³⁶S in the d5/2–s1/2–d3/2 shell model with a contact force

³⁶S is modelled as eight protons outside an inert ²⁸O core, in the finite basis of the orbits 0d5/2, 1s1/2 and 0d3/2 at ε = 0, 3.5 and 6 MeV. They interact only through the contact force −C b³ δ(r₁ − r₂), for oscillator orbitals of length b, with C = 60 MeV. Bound the ground-state energy E, the lowest of 81 levels.

Bounds are rounded outwards (lower ones down, upper ones up). Gaps come from the printed numbers.

Diagonal elements of the interaction V, in MeV:
d5/2–d5/2, J = 0, 2, 4: −3.00, −0.69, −0.29
d5/2–s1/2, J = 2, 3: −0.71, 0
d5/2–d3/2, J = 1…4: 0, −0.34, 0, −1.14
s1/2–s1/2, J = 0: −2.44
s1/2–d3/2, J = 1, 2: 0, −0.48
d3/2–d3/2, J = 0, 2: −2.00, −0.40
Between J = 0 pairs in d5/2, s1/2, d3/2, V ≈ [−3.00, −1.03, −2.45; −1.03, −2.44, −0.84; −2.45, −0.84, −2.00].

Average over all determinants of (d5/2)⁶ (s1/2)². Pair counts times means of the unrounded V are 15·(−0.600) for d5/2–d5/2, 12·(−0.298) for d5/2–s1/2 and 1·(−2.441) for s1/2–s1/2. With Σε = 7, this centroid gives E ≤ −8.01.

H is the sum over 28 pairs of V + (ε₁ + ε₂)/7, whose lowest eigenvalues are at least −4.940 (J = 0), −1.615 (J = 2), −0.963 (J = 0) and −0.858 (J = 4). So E ≥ 28·(−4.940) ≥ −138.32. By Yang's bound one pair state holds at most 8·6/(2·12) = 2 pairs, so filling the multiplets gives E ≥ 2·(−4.940) + 10·(−1.615) + 2·(−0.963) + 14·(−0.858) ≥ −39.97.

Minimizing ⟨H⟩ over two-body density matrices that obey necessary conditions gives a lower bound. Coupled to good angular momentum, the matrix has 30 entries. D, Q and G require ⟨O†O⟩ ≥ 0 for O = aa, a†a† and a†a, and T1 and T2 require ⟨O†O + OO†⟩ ≥ 0 for a†a†a† and a†a†a, in blocks labelled by the rank of O. Where a row's optimum clearly violates a block not yet imposed, one is named.
conditions | blocks, largest size | E ≥ | gap | violated eigenvalue | time
D | 5, 5 | −138.2921 | 2320% | G(1): −5.1 | 10 ms
DQ | 10, 5 | −26.9340 | 320% | G(1): −1.0 | 20 ms
DG | 11, 8 | −9.4584 | 6.6% | Q(0): −0.12 | 40 ms
DQG | 16, 8 | −9.1673 | 1.4% | T2(1/2): −0.0078 | 40 ms
+T1 | 22, 10 | −9.1673 | 1.4% | T2(1/2): −0.0078 | 70 ms
+T2 | 29, 32 | −9.0945 | 0.072% | – | 0.2 s
From above, Hartree–Fock (40 ms) gives −8.0122, seniority 0 (5 states, 2 ms) gives −9.0169 and diagonalization (81 states, 8 ms) gives −9.0905. So −9.0945 ≤ E ≤ −9.0905 MeV, with the lower bound from the +T2 row, whose own certificate isn't printed. Gaps to that upper bound are shares of 5.57 MeV, the depth of V's lowest eigenvalue.

In the trial state, the DQG certificate's squares make up its gap of 0.0768 MeV (G 52%, Q 48%). Of its 6 G blocks, these matter most. Listed, from unrounded values, are the lowest eigenvalue at the DQ optimum, the MeV lost if the block is dropped, its squares' value in the trial state, and the main transitions in its leading square.
block | eigenvalue | loss | value | transitions
(1) | −1.00 | 1.7 | 0.01 | 81% d5/2→d5/2, 12% d3/2→d5/2, 5% d3/2→d3/2
(3) | −1.00 | 0.033 | 0.02 | 38% d5/2→d5/2, 35% s1/2→d5/2, 10% d5/2→s1/2
(2) | −0.95 | 0.010 | 0.01 | 96% d3/2→d5/2

The orbits' occupations (uncertified), and the number of pairs in the fullest J = 0 state, with I the total spin:
optimum | d5/2 | s1/2 | d3/2 | pairs | ⟨I²⟩
DQ | 4.91 | 1.09 | 2.00 | 6.21 | −35.4
DQG | 5.83 | 1.81 | 0.36 | 1.22 | 0.0
+T1 | 5.83 | 1.81 | 0.36 | 1.22 | 0.0
+T2 | 5.84 | 1.82 | 0.34 | 1.20 | 0.0
Hartree–Fock | 6.00 | 2.00 | 0 | 1.00 | 0
seniority 0 | 5.84 | 1.81 | 0.35 | 1.21 | 0
diagonalization | 5.84 | 1.82 | 0.33 | 1.20 | 0

With ⟨H⟩ ≤ −9.08 (just above the upper bound) added, the last rung proves that the lowest state has, on average, 5.79 to 5.88 nucleons in d5/2, 1.74 to 1.89 in s1/2 and 0.25 to 0.43 in d3/2. So d5/2 holds at least 0.12 fewer than the 6 of simple filling.